The Hartree–Fock weight in norharmane, from energy moments

Norharmane, C₁₁H₈N₂, has the SMILES c1ccc2c(c1)[nH]c1cnccc12, whose order numbers its heavy atoms. It is held planar, with these (y, z) in Å: C1 (0.30, −3.22), C2 (−1.06, −2.85), C3 (−1.44, −1.51), C4 (−0.44, −0.53), C5 (0.93, −0.92), C6 (1.31, −2.26), N7 (1.71, 0.22), C8 (0.90, 1.34), C9 (1.21, 2.71), N10 (0.25, 3.64), C11 (−1.03, 3.24), C12 (−1.45, 1.91), C13 (−0.46, 0.92). Hydrogens lie on the outer bisectors, with C–H = 1.09 Å and N–H = 1.01 Å. Ĥ is the Coulomb Hamiltonian of 8 of its 14 valence π electrons (80 electrons in all are frozen) in 8 orbitals: π₄² π₅² π₆² π₇² of Hartree–Fock (RHF) in 6-31G, and the lowest 4 of the 6 virtual π combinations closest to the STO-3G space. Its rounded integrals define a finite-basis problem, not the continuum one. Energies are in mEh, with totals counted from E(RHF) = −529.913 Eh. The Fock levels are π₄ −408 (25% on C13), π₅ −353 (15% each on C12 and C3), π₆ −308 (20% on C1), π₇ −292 (21% on N7), π₈ 158 (16% on N10), π₉ 211 (17% each on C11 and C8), π₁₀ 254 and π₁₁ 267 (22% on C1). Percentages are uncertified weights of orbitals on atoms and, below, of vectors in excitations i → a of the RHF determinant (only the largest are listed).

ψ is the lowest of 1764 ¹A′ states (in Cs), with energy E₀. Bound w = |⟨Φ|ψ⟩|², for the RHF determinant Φ, from its Lanczos coefficients a_k (diagonal) and b_k, which encode its energy moments, and a sharp floor under the second level. Bounds are rounded outwards. Widths are taken from the printed bounds; other table entries, intermediate steps and diagnostics use unrounded values.

As exceptions, (V/D)², the share of the variance and the share of the slack come from the printed numbers.

The second ¹A′ level (68% π₇ → π₈), rounded down, is β = 216. A verified Cholesky factorization of Ĥ − β plus a rank-one term proves that only ψ lies below it (this step needs the whole matrix, and is not timed below). So w is Φ's whole weight below 216. These are the heaviest excitations in ψ, each with the norm V and mean energy D of its part of ĤΦ, and the first-order weight (V/D)² (all uncertified):
excitation | coupling V | energy D | (V/D)² | weight in ψ
π₅ π₇ → π₉ π₁₀ | 63 | 912 | 0.0048 | 0.0085
π₄ π₆ → π₈ π₁₁ | 64 | 899 | 0.0051 | 0.0079
π₆ π₇ → π₈ π₉ | 57 | 687 | 0.0069 | 0.0067
π₆² → π₈² | 38 | 585 | 0.0042 | 0.0047
π₅ π₆ → π₈ π₁₀ | 43 | 745 | 0.0033 | 0.0040

Their V² make up 29% of the variance, b₁² = 224.58². With a₁ = 0, Cantelli's inequality gives w ≥ 216²/(216² + 224.58²) ≈ 0.480. Next, a₂ = 806.34, so the Ritz values are 403.17 ∓ √(403.17² + 224.58²) = −58.33 and 864.67. As E₀ is below the first, averaging (Ĥ − 864.67)² in Φ gives w ≤ (224.58² + 864.67²)/923.00² ≈ 0.937 (Gauss). For the other side, the pivots of the Lanczos matrix minus β start from d₁ = −216, with d₂ = 806.34 − 216 + 224.58²/216 = 823.8. Closing the chain with a* = β + b₂²/d₂ = 216 + 336.71²/823.8 = 353.6 makes β an eigenvalue, with the levels −80.6, 216 and 1024.5 (Gauss–Radau) and the lowest eigenvector (1, −0.3589, 0.2783). No spectrum with these moments has less weight below β (Chebyshev–Markov–Stieltjes), so w ≥ 1/(1 + 0.3589² + 0.2783²) ≈ 0.829.

Repeating this for 8 steps (11 ms to find a_k and b_k), the lowest levels also enclose E₀ (Lehmann, Ritz). The last column uses the uncertified w = 0.91450:
k | a_k | b_k | d_k | a* | E₀ ≥ | E₀ ≤ | w ≥ | w ≤ | width/(1 − w)
1 | 0 | 225 | −216 | −18 | −233.6 | 0 | 0.480 | 1 | 6.1
2 | 806 | 337 | 824 | 354 | −80.6 | −58.3 | 0.829 | 0.937 | 1.3
3 | 1322 | 535 | 968 | 512 | −67.6 | −63.9 | 0.897 | 0.921 | 0.28
4 | 1430 | 664 | 918 | 695 | −65.79 | −64.95 | 0.9097 | 0.9165 | 0.080
5 | 1748 | 630 | 1053 | 593 | −65.36 | −65.19 | 0.9134 | 0.9151 | 0.020
6 | 1767 | 844 | 1174 | 823 | −65.275 | −65.231 | 0.91424 | 0.91473 | 0.0057
7 | 1687 | 806 | 863 | 968 | −65.260 | −65.246 | 0.91441 | 0.91460 | 0.0022
8 | 1842 | 845 | 874 | 1034 | −65.2557 | −65.2512 | 0.914470 | 0.914536 | 0.00077

At k = 3, 73% of the slack is in the lower bound, whose spectrum puts 0.039 at 216. The true second level has 0.00024, and the heaviest excited levels have 0.0055 at 467 (17% π₇² → π₈²), 0.0045 at 528 (15% π₄ π₇ → π₈²) and 0.0048 at 535 (11% π₆ π₇ → π₈ π₉), uncertified. Lowering β to 75 or −9 would leave w ≥ 0.850 or 0.636. Knowing E₀ = −65.25 would give Eckart's w ≥ 216/281.25 > 0.767, and Gordon's w ≤ 1/(1 + (65.25/224.58)²) ≈ 0.923, and then [0.900, 0.917] at k = 2, [0.9121, 0.9149] at k = 3 and [0.91397, 0.91460] at k = 4.